Which excitation classes a density-matrix bound needs: HNCHCHO with its H1–N–C1–C2 dihedral at 90°, (8e, 7o)

The model geometry is planar Cs, with these bond lengths in Å: C1–N 1.26; C1–C2 1.49; C2–O 1.20; N–H1 1.02; C1–H2 1.09; C2–H3 1.11. Angles: N–C1–C2 126°, O–C2–C1 125°, H2–C1–C2 116°, H3–C2–C1 113°, H1–N–C1 115°. Dihedrals: N–C1–C2–O 180°, H1–N–C1–C2 0°. From there the two halves turn rigidly about C1–N, until the dihedral H1–N–C1–C2 is 90°. H is the Coulomb Hamiltonian of 8 electrons in the 7 natural orbitals of a singlet CASSCF/cc-pVDZ solution, with 11 inner orbitals kept full. This finite model is defined by its integrals in double precision, and its lower bounds say nothing about the continuum.

Orbitals (main atomic weights):
1: nonbonding; O 2s 40%, O 2p 31%
2: σ(C1–N); N 2p 46%, C1 2p 31%
3: π(C–N, C–C, C–O); O 2p 30%, C2 2p 28%, C1 2p 20%
4: π(C1–N, C2–O); N 2p 34%, O 2p 31%, C1 2p 15%
5: mixed; C1 2p 26%, C2 2p 25%, O 2p 24%
6: π*(C–N, C–C, C–O); C2 2p 35%, C1 2p 33%
7: σ*(C1–N); N 2p 31%, C1 2p 29%, C1 2s 23%

The determinant Φ with occupations |2222000⟩ lies at −206.6799 hartree. E is H's lowest singlet eigenvalue, in millihartree (mEh) from there, and −E will be called the correlation energy. If operators are sorted by whether each index is filled or empty in Φ, which classes tighten the lower bound?

Energy bounds are rounded outwards (lower ones down, upper ones up). The gaps and percentages that follow come from the printed numbers.

⟨H⟩ is linear in the one- and two-electron density matrices (the moments), so its minimum under conditions that every state obeys is a lower bound, here certified in interval arithmetic. The minimizing moments are called the optimum. With annihilators a, occupations n = a†a and their total N, ⟨B†B⟩ ≥ 0 for any linear combination B of monomials aa (D), a†a† (Q) or a†a (G). For aaa (T1) or a†aa (T2), the three-electron terms cancel in ⟨B†B + BB†⟩ ≥ 0. The moments are spin-invariant, and obey the sum rules ⟨X(N − 8)⟩ = ⟨XS_z⟩ = 0 for X = 1 or a†a.

Full CI (490 singlet functions) gives a state Ψ with the leading weights |2222000⟩ 0.909, |2211110⟩ 0.033, |2220200⟩ 0.023, |2202200⟩ 0.011, |2202020⟩ 0.0046, |2220020⟩ 0.0046 and occupations 1.997, 1.984, 1.929, 1.903, 0.110, 0.060, 0.016. Ψ proves E ≤ −104.1218 and is numerically exact, so a lower bound's gap to that is its own slack. DQG gives E ≥ −107.61 in 0.7 s, a gap of 3.4882 mEh, or 3.4% of the correlation energy.

Write o for an annihilator on the filled orbitals 1, 2, 3 and 4, and v for one on the empty 5, 6 and 7. The column Φ has ⟨B†B⟩, or ⟨B†B + BB†⟩, in Φ for a monomial B on distinct spin orbitals. Moments are uncertified. Barring one class of monomials from the B of DQG gives:
class | monomials | Φ | E ≥ without it | factor on the gap
oo (D) | C(8,2) = 28 | 1 | −109.90 | ×1.66
ov (D) | 8×6 = 48 | 0 | −108.64 | ×1.30
vv (D) | C(6,2) = 15 | 0 | −109.93 | ×1.67
o†o† (Q) | C(8,2) = 28 | 0 | −110.96 | ×1.96
o†v† (Q) | 8×6 = 48 | 0 | −108.32 | ×1.20
v†v† (Q) | C(6,2) = 15 | 1 | −110.66 | ×1.87
o†o (G) | 8×8 = 64 | 0 | −145.4 | ×11.8
o†v (G) | 8×6 = 48 | 0 | −237.9 | ×38.4
v†o (G) | 6×8 = 48 | 1 | −236.8 | ×38.0
v†v (G) | 6×6 = 36 | 0 | −147.1 | ×12.3

Without vv, the optimum violates D, for example on orbitals 3 [π(C–N, C–C, C–O)], 4 [π(C1–N, C2–O)] and 6 [π*(C–N, C–C, C–O)]. Take B₁ = a₃↓a₃↑, B₂ = a₄↓a₄↑ and B₃ = a₆↓a₆↑.
rounded mean of | Ψ | optimum
B₁†B₁ = n₃↑n₃↓ | 0.946 | 0.951
B₂†B₂ = n₄↑n₄↓ | 0.933 | 0.935
B₃†B₃ = n₆↑n₆↓ | 0.011 | 0.010
B₁†B₂ = a†₃↑a†₃↓a₄↓a₄↑ | 0.020 | 0.025
B₁†B₃ = a†₃↑a†₃↓a₆↓a₆↑ | −0.071 | −0.100
B₂†B₃ = a†₄↑a†₄↓a₆↓a₆↑ | −0.069 | −0.068
For B = B₁ + B₂ + 9B₃, the last column gives ⟨B†B⟩ = 0.951 + 0.935 + 81×0.010 + 2×0.025 − 18×0.100 − 18×0.068 = −0.278, against 0.290 in Ψ.

Without o†o†, the optimum violates Q, for example on orbitals 1 [nonbonding], 4 [π(C1–N, C2–O)] and 5 [mixed]. Take B₁ = a†₅↑a†₅↓, B₂ = a†₄↑a†₄↓ and B₃ = a†₁↑a†₁↓.
rounded mean of | Ψ | optimum
B₁†B₁ = (1−n₅↑)(1−n₅↓) = 1 − n₅↑ − n₅↓ + n₅↑n₅↓ | 0.925 | 0.921
B₂†B₂ = (1−n₄↑)(1−n₄↓) = 1 − n₄↑ − n₄↓ + n₄↑n₄↓ | 0.029 | 0.029
B₃†B₃ = (1−n₁↑)(1−n₁↓) = 1 − n₁↑ − n₁↓ + n₁↑n₁↓ | 0.001 | 0.000
B₁†B₂ = a₅↓a₅↑a†₄↑a†₄↓ = a†₄↑a†₄↓a₅↓a₅↑ | −0.147 | −0.167
B₁†B₃ = a₅↓a₅↑a†₁↑a†₁↓ = a†₁↑a†₁↓a₅↓a₅↑ | −0.021 | −0.034
B₂†B₃ = a₄↓a₄↑a†₁↑a†₁↓ = a†₁↑a†₁↓a₄↓a₄↑ | 0.004 | −0.009
For B = B₁ + 4B₂ + 4B₃, the last column gives ⟨B†B⟩ = 0.921 + 16×0.029 + 16×0.000 − 8×0.167 − 8×0.034 − 32×0.009 = −0.511, against 0.189 in Ψ.

Without o†v, the optimum violates G, for example on orbitals 2 [σ(C1–N)], 4 [π(C1–N, C2–O)], 6 [π*(C–N, C–C, C–O)] and 7 [σ*(C1–N)]. Take B₁ = a†₇↓a₂↓, B₂ = a†₂↑a₇↑ and B₃ = a†₄↓a₆↓.
rounded mean of | Ψ | optimum
B₁†B₁ = n₂↓(1−n₇↓) = n₂↓ − n₂↓n₇↓ | 0.992 | 0.950
B₂†B₂ = (1−n₂↑)n₇↑ = n₇↑ − n₂↑n₇↑ | 0.007 | 0.049
B₃†B₃ = (1−n₄↓)n₆↓ = n₆↓ − n₄↓n₆↓ | 0.017 | 0.048
B₁†B₂ = a†₂↓a₇↓a†₂↑a₇↑ = a†₂↑a†₂↓a₇↓a₇↑ | −0.058 | −0.215
B₁†B₃ = a†₂↓a₇↓a†₄↓a₆↓ = −a†₂↓a†₄↓a₇↓a₆↓ | −0.018 | −0.202
B₂†B₃ = a†₇↑a₂↑a†₄↓a₆↓ = −a†₄↓a†₇↑a₆↓a₂↑ | 0.004 | −0.001
For B = B₁ + 2B₂ + 2B₃, the last column gives ⟨B†B⟩ = 0.950 + 4×0.049 + 4×0.048 − 4×0.215 − 4×0.202 − 8×0.001 = −0.338, against 0.816 in Ψ.

Now add one three-index class to DQG. An eigenvalue is the least value of a condition's mean square over B with coefficients of norm 1, here at the DQG optimum (– if above −10⁻⁵).
class | monomials | Φ | eigenvalue | E ≥ | gap closed
ooo (T1) | C(8,3) = 56 | 1 | – | −107.61 | 0%
oov (T1) | C(8,2)×6 = 168 | 0 | −0.0023 | −106.76 | 24%
ovv (T1) | 8×C(6,2) = 120 | 0 | −0.0022 | −107.17 | 13%
vvv (T1) | C(6,3) = 20 | 1 | – | −107.61 | 0%
o†oo (T2) | 8×C(8,2) = 224 | 0 | −0.00043 | −107.60 | 0.3%
o†ov (T2) | 8×8×6 = 384 | 0 | −0.0030 | −106.75 | 25%
o†vv (T2) | 8×C(6,2) = 120 | 1 | – | −107.61 | 0%
v†oo (T2) | 6×C(8,2) = 168 | 1 | – | −107.61 | 0%
v†ov (T2) | 6×8×6 = 288 | 0 | −0.0022 | −106.64 | 28%
v†vv (T2) | 6×C(6,2) = 90 | 0 | −0.00069 | −107.59 | 0.6%

Within v†ov, the DQG optimum violates T2, for example on orbitals 2 [σ(C1–N)], 5 [mixed] and 7 [σ*(C1–N)]. For B = a†₅↓a₇↑a₂↑ (braces are anticommutators), {B†, B} = n₂↑(1−n₅↓)n₇↑ + (1−n₂↑)n₅↓(1−n₇↑) = n₅↓ − n₂↑n₅↓ + n₂↑n₇↑ − n₅↓n₇↑ has the mean 0.0005 in Ψ, but −0.0009 in that optimum. Alone, this inequality gains next to nothing.

Two classes in the same B also bring their cross terms. The best six of the 21 pairs within T1 or T2:
pair | their separate shares | E ≥ | gap closed
o†oo with v†ov | 0.3% and 28% | −105.718 | 54%
o†ov with v†ov | 25% and 28% | −105.731 | 54%
o†ov with v†vv | 25% and 0.6% | −105.763 | 53%
oov with ovv | 24% and 13% | −105.767 | 53%
o†vv with v†ov | 0% and 28% | −105.930 | 48%
o†ov with v†oo | 25% and 0% | −106.39 | 35%

Across o†oo and v†ov, the DQG optimum violates T2, for example on orbitals 2 [σ(C1–N)], 3 [π(C–N, C–C, C–O)], 4 [π(C1–N, C2–O)] and 7 [σ*(C1–N)]. Take B₁ = a†₄↓a₄↑a₂↑, B₂ = a†₃↓a₃↑a₂↑ and B₃ = a†₇↓a₇↑a₂↑.
rounded mean of | Ψ | DQG
{B₁†, B₁} = n₂↑n₄↑(1−n₄↓) + (1−n₂↑)(1−n₄↑)n₄↓ = n₄↓ + n₂↑n₄↑ − n₂↑n₄↓ − n₄↑n₄↓ | 0.0180 | 0.0153
{B₂†, B₂} = n₂↑n₃↑(1−n₃↓) + (1−n₂↑)(1−n₃↑)n₃↓ | 0.0175 | 0.0146
{B₃†, B₃} = n₂↑n₇↑(1−n₇↓) + (1−n₂↑)(1−n₇↑)n₇↓ | 0.0007 | 0.0001
{B₁†, B₂} = [n₂↑ + (1−n₂↑)]a†₃↓a†₄↑a₄↓a₃↑ = a†₃↓a†₄↑a₄↓a₃↑ | −0.0162 | −0.0140
{B₁†, B₃} = [n₂↑ + (1−n₂↑)]a†₄↑a†₇↓a₇↑a₄↓ = a†₄↑a†₇↓a₇↑a₄↓ | 0.0007 | 0.0013
{B₂†, B₃} = [n₂↑ + (1−n₂↑)]a†₃↑a†₇↓a₇↑a₃↓ = a†₃↑a†₇↓a₇↑a₃↓ | 0.0005 | 0.0011
For B = B₁ + B₂ − B₃, the last column gives ⟨B†B + BB†⟩ = 0.0153 + 0.0146 + 0.0001 − 2×0.0140 − 2×0.0013 − 2×0.0011 = −0.0028, against 0.0014 in Ψ. Alone, this 3×3 block gives E ≥ −107.51, closing 2.9% of the gap.

Across o†ov and v†ov, the DQG optimum violates T2, for example on orbitals 3 [π(C–N, C–C, C–O)], 4 [π(C1–N, C2–O)], 5 [mixed] and 6 [π*(C–N, C–C, C–O)]. Take B₁ = a†₅↓a₆↑a₄↑, B₂ = a†₄↓a₆↑a₃↑ and B₃ = a†₃↓a₅↑a₃↑, with {B₁†, B₃} = 0.
rounded mean of | Ψ | DQG
{B₁†, B₁} = n₄↑(1−n₅↓)n₆↑ + (1−n₄↑)n₅↓(1−n₆↑) = n₅↓ − n₄↑n₅↓ + n₄↑n₆↑ − n₅↓n₆↑ | 0.028611 | 0.038092
{B₂†, B₂} = n₃↑(1−n₄↓)n₆↑ + (1−n₃↑)n₄↓(1−n₆↑) | 0.016830 | 0.012742
{B₃†, B₃} = n₃↑(1−n₃↓)n₅↑ + (1−n₃↑)n₃↓(1−n₅↑) | 0.015040 | 0.011000
{B₁†, B₂} = −[n₆↑ + (1−n₆↑)]a†₄↑a†₄↓a₅↓a₃↑ = −a†₄↑a†₄↓a₅↓a₃↑ | −0.000239 | 0.001294
{B₂†, B₃} = −[n₃↑ + (1−n₃↑)]a†₃↓a†₆↑a₅↑a₄↓ = −a†₃↓a†₆↑a₅↑a₄↓ | 0.014441 | 0.011846
For B = B₁ − 18B₂ + 19B₃, the last column gives ⟨B†B + BB†⟩ = 0.038092 + 324×0.012742 + 361×0.011000 − 36×0.001294 − 684×0.011846 = −0.011748, against 1.041931 in Ψ. Alone, this 3×3 block gains next to nothing.

From the best pair, classes are added according to the eigenvalue that they expose at the last optimum.
added | eigenvalue | spin-adapted operators | E ≥ | gap over −E | DQG gap closed | seconds
o†oo, v†ov | −0.0035 | 196 | −105.718 | 1.5% | 54% | 1.5
o†ov | −0.0023 | 340 | −105.300 | 1.1% | 66% | 4.4
v†oo | −0.00090 | 406 | −104.943 | 0.79% | 76% | 5.9
o†vv | −0.00056 | 454 | −104.458 | 0.32% | 90% | 8.1
v†vv | −0.00023 | 490 | −104.1886 | 0.064% | 98% | 11
ooo, oov, ovv, vvv | not calculated | 637 | −104.1854 | 0.061% | 98% | 12

With 31% of the operators, o†oo and v†ov bring 55% of what all of T1 and T2 bring.